Anisotropic two-photon Rabi model: which of two sectors lies lower

A doublet (σz = ±1, σ₊ = σ₋† = |↑⟩⟨↓|) couples to an untruncated oscillator a. In units of a's quantum,
H = a†a + 0.5σz + 0.2(a²σ₊ + a†²σ₋) + 0.1(a†²σ₊ + a²σ₋).
E₁ is the lowest energy among the states that H connects to |0,↓⟩ (no quanta), and E₂ the same for |0,↑⟩. Enclose E₂ − E₁.

Bounds are rounded outwards (lower ones down, upper ones up), and pivots are rounded down. Gaps come from the printed numbers.

First sector. a²σ₊ annihilates |0,↓⟩, and a†²σ₊ and a†²σ₋ alternately generate |0,↓⟩, |2,↑⟩, |4,↓⟩, |6,↑⟩, |8,↓⟩, …. In this chain d(n) = ⟨n|H|n⟩ and β(n) = ⟨n−1|H|n⟩², counting sites from 0.
|4j,↓⟩: d(2j) = 4j − 0.5, β(2j) = 0.04(4j)(4j−1).
|4j+2,↑⟩: d(2j+1) = (4j+2) + 0.5 = 4j + 2.5, β(2j+1) = 0.01(4j+2)(4j+1).
Thus d = −0.5, 2.5, 3.5, 6.5, 7.5, 10.5, 11.5, 14.5, … and β = 0, 0.02, 0.48, 0.3, 2.24, 0.9, 5.28, 1.82, ….

Second sector. a²σ₋ annihilates |0,↑⟩, and a†²σ₋ and a†²σ₊ alternately generate |0,↑⟩, |2,↓⟩, |4,↑⟩, |6,↓⟩, |8,↑⟩, ….
|4j,↑⟩: d(2j) = 4j + 0.5, β(2j) = 0.01(4j)(4j−1).
|4j+2,↓⟩: d(2j+1) = (4j+2) − 0.5 = 4j + 1.5, β(2j+1) = 0.04(4j+2)(4j+1).
Thus d = 0.5, 1.5, 4.5, 5.5, 8.5, 9.5, 12.5, 13.5, … and β = 0, 0.08, 0.12, 1.2, 0.56, 3.6, 1.32, 7.28, ….

In the first sector, ψ = (20, −1) has Σψ² = 401 and Σdψ² = −200 + 2.5 = −197.5, and the links subtract 2(20√0.02) ≥ 5.65, so ⟨H⟩ ≤ (−197.5 − 5.65)/401 ≤ −0.506. For any weight q > 0, a link can lower the energy by at most qψ(n)² + (β/q)ψ(n−1)², by a completed square. So H ≥ diag R, with R(n) = d(n) − q(n) − β(n+1)/q(n+1) and q(0) = 0. In the second sector, q(2j) = 0.8(4j) and q(2j+1) = 0.8(4j+2) give
R(2j) = 4j + 0.5 − 0.8(4j) − 0.05(4j+1) = 0.6j + 0.45,
R(2j+1) = 4j + 1.5 − 0.8(4j+2) − 0.0125(4j+3) = 0.75j − 0.1375.
Beyond site 3, R(n) ≥ R(5) = 1.3625 ≥ x = 0.422, so there the pivots of H − x, eliminated inwards by p(n) = d(n) − x − β(n+1)/p(n+1), are at least q(n). From q(4) = 6.4, rounding down:
p(3): 5.078 − 0.56/6.4 → 4.99
p(2): 4.078 − 1.2/4.99 → 3.837
p(1): 1.078 − 0.12/3.837 → 1.046
p(0): 0.078 − 0.08/1.046 → 0.001
All are positive, so E₂ ≥ 0.422 > −0.506 ≥ E₁.

Conversely, for E₂, ψ = (50, −14, 1) has Σψ² = 2697 and Σdψ² = 1250 + 294 + 4.5 = 1548.5, and the links subtract 2(700√0.08 + 14√0.12) ≥ 405.6, so ⟨H⟩ ≤ (1548.5 − 405.6)/2697 ≤ 0.424. For E₁, q(2j) = 0.8(4j) and q(2j+1) = 0.8(4j+2) give
R(2j) = 4j − 0.5 − 0.8(4j) − 0.0125(4j+1) = 0.75j − 0.5125,
R(2j+1) = 4j + 2.5 − 0.8(4j+2) − 0.05(4j+3) = 0.6j + 0.75.
Beyond site 3, R(n) ≥ R(4) = 0.9875 ≥ x = −0.508, and from q(4) = 6.4:
p(3): 7.008 − 2.24/6.4 → 6.658
p(2): 4.008 − 0.3/6.658 → 3.962
p(1): 3.008 − 0.48/3.962 → 2.886
p(0): 0.008 − 0.02/2.886 → 0.001
Hence 0.928 ≤ E₂ − E₁ ≤ 0.424 + 0.508 = 0.932.

With more digits, and the two gaps' sum relative to the splitting of about 0.930:
last site kept | E₁ | E₂ | both gaps/splitting | decided | time
1 | [−0.50701, −0.50665] | [0.4230, 0.4256] | 0.0032 | yes | 7 ms
2 | [−0.5069319, −0.5069272] | [0.42345, 0.42359] | 1.6e-4 | yes | 7 ms
3 | [−0.50693055, −0.50693038] | [0.4234635, 0.4234659] | 2.8e-6 | yes | 7 ms
So 0.9303938 ≤ E₂ − E₁ ≤ 0.9303965 from the last row, against 1 without the coupling. The last row's upper states have ⟨a†a⟩ ≈ 0.00509 and ⟨σz⟩ ≈ −0.995, against ⟨a†a⟩ ≈ 0.139 and ⟨σz⟩ ≈ 0.864 (uncertified).

With the couplings scaled by λ:
λ | E₂ − E₁
0.25 | [0.995, 0.996]
0.5 | [0.981, 0.982]
0.75 | [0.959, 0.960]
1 | [0.930, 0.931]
1.25 | [0.893, 0.894]
1.5 | [0.851, 0.852]
2 | [0.750, 0.751]